Lower bounds from smaller clusters, for charges (−1, −1, +2, +1) of masses (3, 2, 1, 1)

Four point charges move in continuous three-dimensional space, with H = Σ pᵢ²/2mᵢ + Σᵢ<ⱼ qᵢqⱼ/rᵢⱼ and ħ = 1. Particles 1 to 4 have charges −1, −1, +2, +1 and masses 3, 2, 1, 1. E is the bottom of the spectrum, at zero total momentum. Labels such as 13 name groups of particles. Bound E by splitting H.

Bounds are rounded outwards (lower ones down, upper ones up). Gaps, and percentages of them, come from the printed numbers.

If H is split into pieces, E is at least the sum of their ground energies. An attraction −g/r with kinetic energy νk²/2, where the momentum k is conjugate to the separation, has the ground energy −g²/(2ν). An isolated pair has ν = 1/mᵢ + 1/mⱼ:
attracting pairs | g | ν | energy alone
13 | 2 | 4/3 | −1.5
14 | 1 | 4/3 | −0.375
23 | 2 | 1.5 | −4/3
24 | 1 | 1.5 | −1/3

Drop the repulsions (12, 34) and divide each particle's kinetic energy equally among its attractions. Rounded down, the pairs get ν₁₃ = ν₁₄ = 2/3; ν₂₃ = ν₂₄ = 0.75, so E ≥ −½[4/(2/3) + 1/(2/3) + 4/0.75 + 1/0.75] ≥ −7.0834. Better, particle 1 gives all to 13; 2 gives all to 23; 3 gives 0.58 to 13 and 0.42 to 23; 4 gives 0.5 to 14 and 0.5 to 24. Then ν₁₃ = 0.9133; ν₁₄ = ν₂₄ = 0.5; ν₂₃ = 0.92, and E ≥ −½[4/0.9133 + 2 × 1/0.5 + 4/0.92] ≥ −6.3638.

At zero total momentum p₁ can be eliminated, and any combination Σcₙpₙ with cⱼ − cᵢ = 1 (and c₁ = 0) is conjugate to the separation of i and j. A semidefinite program picks
k₁₃ = 0.516p₂ + p₃ + 0.317p₄, ν₁₃ = 1.102
k₁₄ = 0.256p₂ + 0.154p₃ + p₄, ν₁₄ = 0.789
k₂₃ = −0.587p₂ + 0.413p₃ − 0.178p₄, ν₂₃ = 1.192
k₂₄ = −0.307p₂ − 0.09p₃ + 0.693p₄, ν₂₄ = 0.818
To three decimals, Σνk² is 0.833p₂² + 1.331p₃² + 1.33p₄² + 0.667p₂·p₃ + 0.666p₂·p₄ + 0.664p₃·p₄, and twice the kinetic energy is 0.833p₂² + 1.333p₃² + 1.333p₄² + 0.667p₂·p₃ + 0.667p₂·p₄ + 0.667p₃·p₄. Unrounded, the latter minus the former is positive semidefinite. So E ≥ −½[4/1.102 + 1/0.789 + 4/1.192 + 1/0.818] ≥ −4.7377.

A triple can also keep part of a repulsion. Each takes a positive part of the kinetic form, which fixes its three ν (rounded here, with their shares of the isolated values; the rest of each is spent in triples that lack that pair). Its energy is at least inf (hφ)/φ for its Hamiltonian h and any φ > 0 (Barta). Here log φ is a polynomial of 255 terms in compactified distances, and Bernstein expansions verify the infimum. With optimized shares:
134: potential −0.74/r₁₃ − 1/r₁₄ + 0.98/r₃₄, with ν₁₃ = 0.4933 (37%), ν₁₄ = 0.8937 (67%), ν₃₄ = 0.4571 (23%). Its pair 14 alone would have −0.5595, and the triple is above −0.56561.
234: potential −0.74/r₂₃ − 1/r₂₄ + 1.02/r₃₄, with ν₂₃ = 0.5613 (37%), ν₂₄ = 1.0251 (68%), ν₃₄ = 0.2673 (13%). Its pair 23 alone would have −0.4878, and the triple is above −0.49318.
123: potential −1.26/r₁₃ − 1.26/r₂₃ + 1/r₁₂, with ν₁₃ = 0.8183 (61%), ν₂₃ = 0.8975 (60%), ν₁₂ = 0.2049 (25%). Its pair 13 alone would have −0.9701, and the triple is above −1.18900.
No attraction goes to 124. So E ≥ −0.56561 − 0.49318 − 1.18900 ≥ −2.2478.

From above, the separately calculated fragments 123 + 4 give E ≤ −2.1655, which 200 correlated Gaussians don't improve. Relative to that energy:
pieces | E ≥ | gap | seconds
pairs, equal shares | −7.0834 | 227% | –
pairs, tuned shares | −6.3638 | 194% | –
pairs, mixed momenta | −4.7377 | 119% | 0.02
triples | −2.2478 | 3.8% | 55
Thus −2.2478 ≤ E ≤ −2.1655, from the row for triples. Triples close 97% of the gap that pairs leave.

The rest is uncertified. The triples' own trial energies add up to −2.2333, so up to about 18% of their gap comes from bounding them, and the rest from the splitting. With the repulsions dropped, the best triples would give about −4.58. The last column is the loss, relative to |E|, of the best splitting without that triple and its copies.
triple | loss without it
134 | 19%
234 | 19%
123 | 50%